An electron and a repulsive charge in a disc with a magnetic field and a flux line: hypervirial bounds

In effective atomic units, H = ½(−i∇ + A)² + 1/r acts in the 2D continuum region r < 8, with ψ = 0 at r = 8. The vector potential A_φ = 0.025r + (1/3)/r describes a uniform field B = 0.05 and a line of 1/3 flux quanta at the centre. States go as e^(imφ). The wave function is regular at r = 0. Use moments of the density to locate E, the lowest level with m = 1, and its force on the wall at r = R = 8, meaning −∂E/∂R at fixed potential. Levels are counted within that sector.

Bounds, including intermediate ones, are rounded outwards (lower ones down, upper ones up), and the e at which the search starts is rounded down. Gaps come from the printed numbers.

Here ½(m/r + A_φ)² = (8/9)/r² + 1/30 + 0.0003125r², so the kinetic energy has angular momentum 4/3. With r = 8x and e = 128E, u = √r × (radial function) obeys −u″ + Qu = eu, where Q = (55/36)/x² + 16/x + 64/15 + (64/25)x². Let ∫u² dx = 1 and w = u′(1)². For g(0) = 0, the commutator with g∂ + ∂g gives ⟨Dg⟩ = g(1)w, where Dg = ½g‴ + 2(e − Q)g′ − Q′g. So
  g = x: w = 2e − 16⟨1/x⟩ − 128/15 − (256/25)⟨x²⟩
  g = x²: w = 4e⟨x⟩ − (55/18)⟨1/x⟩ − 48 − (256/15)⟨x⟩ − (384/25)⟨x³⟩
  g = x³: w = 6e⟨x²⟩ − 28/9 − 80⟨x⟩ − (128/5)⟨x²⟩ − (512/25)⟨x⁴⟩
  g = x⁴: w = 8e⟨x³⟩ + (17/6)⟨x⟩ − 112⟨x²⟩ − (512/15)⟨x³⟩ − (128/5)⟨x⁵⟩
  g = x⁵: w = 10e⟨x⁴⟩ + (160/9)⟨x²⟩ − 144⟨x³⟩ − (128/3)⟨x⁴⟩ − (768/25)⟨x⁶⟩
  g = x⁶: w = 12e⟨x⁵⟩ + (805/18)⟨x³⟩ − 176⟨x⁴⟩ − (256/5)⟨x⁵⟩ − (896/25)⟨x⁷⟩
  g = x⁷: w = 14e⟨x⁶⟩ + (260/3)⟨x⁴⟩ − 208⟨x⁵⟩ − (896/15)⟨x⁶⟩ − (1024/25)⟨x⁸⟩
  g = x⁸: w = 16e⟨x⁷⟩ + (2639/18)⟨x⁵⟩ − 240⟨x⁶⟩ − (1024/15)⟨x⁷⟩ − (1152/25)⟨x⁹⟩
If Dg > 0 inside and g(1) ≤ 0, the two sides have opposite signs, so no level has that e. Dg is linear in e, so checking two energies excludes all between. The windows below are placed knowing the levels, from local-energy bounds.

Since 1/r + 1/30 + 0.0003125r² ≥ 107/600, and the lowest level without it is at least 0.1428, E ≥ 0.3211. The search therefore starts at e = 41.

g = 2x − 14x² + 52x³ − 93x⁴ + 75x⁵ − 22x⁶ has g(1) = 0 and
  x·Dg = e(4x − 56x² + 312x³ − 744x⁴ + 750x⁵ − 264x⁶) + 97/9 + (22192/45)x − (125537/30)x² + (779824/75)x³ − (1888751/225)x⁴ − (9824/25)x⁵ + (17536/5)x⁶ − 2304x⁷ + (19712/25)x⁸.
At e = 41 that is 97/9 + (29572/45)x − (194417/30)x² + (1739224/75)x³ − (8752151/225)x⁴ + (758926/25)x⁵ − (36584/5)x⁶ − 2304x⁷ + (19712/25)x⁸, which stays above 2.1 on 0 < x < 1, coming closest near x = 0.36.
At e = 46 that is 97/9 + (30472/45)x − (202817/30)x² + (1856224/75)x³ − (9589151/225)x⁴ + (852676/25)x⁵ − (43184/5)x⁶ − 2304x⁷ + (19712/25)x⁸, which stays above 0.18 on 0 < x < 1, coming closest near x = 0.73.
This excludes 41 ≤ e ≤ 46.

g = 5x − 32x² + 103x³ − 127x⁴ + 95x⁶ − 44x⁷ has g(1) = 0 and
  x·Dg = e(10x − 128x² + 618x³ − 1016x⁴ + 1140x⁶ − 616x⁷) + 160/9 + (10556/9)x − (80537/10)x² + 11536x³ + (4083779/450)x⁴ − (1698208/75)x⁵ + (37696/5)x⁶ + (39424/15)x⁷ − (17024/5)x⁸ + (45056/25)x⁹.
At e = 46 that is 160/9 + (14696/9)x − (139417/10)x² + 39964x³ − (16947421/450)x⁴ − (1698208/75)x⁵ + (299896/5)x⁶ − (385616/15)x⁷ − (17024/5)x⁸ + (45056/25)x⁹, which stays above 3.2 on 0 < x < 1, coming closest near x = 0.38.
At e = 47 that is 160/9 + (14786/9)x − (140697/10)x² + 40582x³ − (17404621/450)x⁴ − (1698208/75)x⁵ + (305596/5)x⁶ − (394856/15)x⁷ − (17024/5)x⁸ + (45056/25)x⁹, which stays above 0.55 on 0 < x < 1, coming closest near x = 0.70.
This excludes 46 ≤ e ≤ 47.

g = x − 14x² + 91x³ − 331x⁴ + 674x⁵ − 754x⁶ + 432x⁷ − 99x⁸ has g(1) = 0 and
  x·Dg = e(2x − 56x² + 546x³ − 2648x⁴ + 6740x⁵ − 9048x⁶ + 6048x⁷ − 1584x⁸) + 241/9 + (17116/45)x − (79789/10)x² + (10510736/225)x³ − (26834261/225)x⁴ + (10464224/75)x⁵ − (572921/10)x⁶ − (568752/25)x⁷ + (844544/25)x⁸ − (442368/25)x⁹ + (114048/25)x¹⁰.
At e = 63 that is 241/9 + (22786/45)x − (115069/10)x² + (18250286/225)x³ − (64369661/225)x⁴ + (42310724/75)x⁵ − (6273161/10)x⁶ + (8956848/25)x⁷ − (1650256/25)x⁸ − (442368/25)x⁹ + (114048/25)x¹⁰, which stays above 0.39 on 0 < x < 1, coming closest near x = 0.53.
At e = 73 that is 241/9 + (23686/45)x − (120669/10)x² + (19478786/225)x³ − (70327661/225)x⁴ + (47365724/75)x⁵ − (7177961/10)x⁶ + (10468848/25)x⁷ − (2046256/25)x⁸ − (442368/25)x⁹ + (114048/25)x¹⁰, which stays above 0.39 on 0 < x < 1, coming closest near x = 0.44.
This excludes 63 ≤ e ≤ 73.

Local-energy bounds show that the lowest level is the only one between e = 47 and 63, with the next Δ ≈ 46.1 higher. For each degree of g, linear programs extend chains of excluded windows inwards from those two values until the steps become small, each aimed part of the way to the known level and checked exactly. On what is left, any g with g(1) = 1 puts w between the extremes of Dg.
degree | new windows | e ≥ | e ≤ | gap/Δ | w ≥ | w ≤ | seconds
4 | 0 | 47 | 63 | 0.35 | 15 | 85 | 0.06
6 | 1 | 47 | 63 | 0.35 | 56 | 85 | 0.1
8 | 11 | 50.0 | 53.2 | 0.069 | 60.5 | 66.4 | 0.3
10 | 13 | 51.69 | 52.13 | 0.0095 | 63.86 | 64.54 | 0.4
12 | 12 | 51.791 | 51.853 | 0.0013 | 63.99 | 64.13 | 0.6
14 | 12 | 51.8332 | 51.8370 | 8.2e-5 | 64.089 | 64.100 | 0.7
The best of these give 0.404946 ≤ E ≤ 0.404977, and the force w/(2R³) = w/1024 lies between 0.062586 and 0.062598.

The eigenfunction has e ≈ 51.83, ⟨1/x⟩ ≈ 1.664, ⟨x⟩ ≈ 0.6402 and ⟨x²⟩ ≈ 0.4306 (uncertified), so the first relation reads w ≈ 103.66 − 26.62 − 8.53 − 4.41 ≈ 64.1.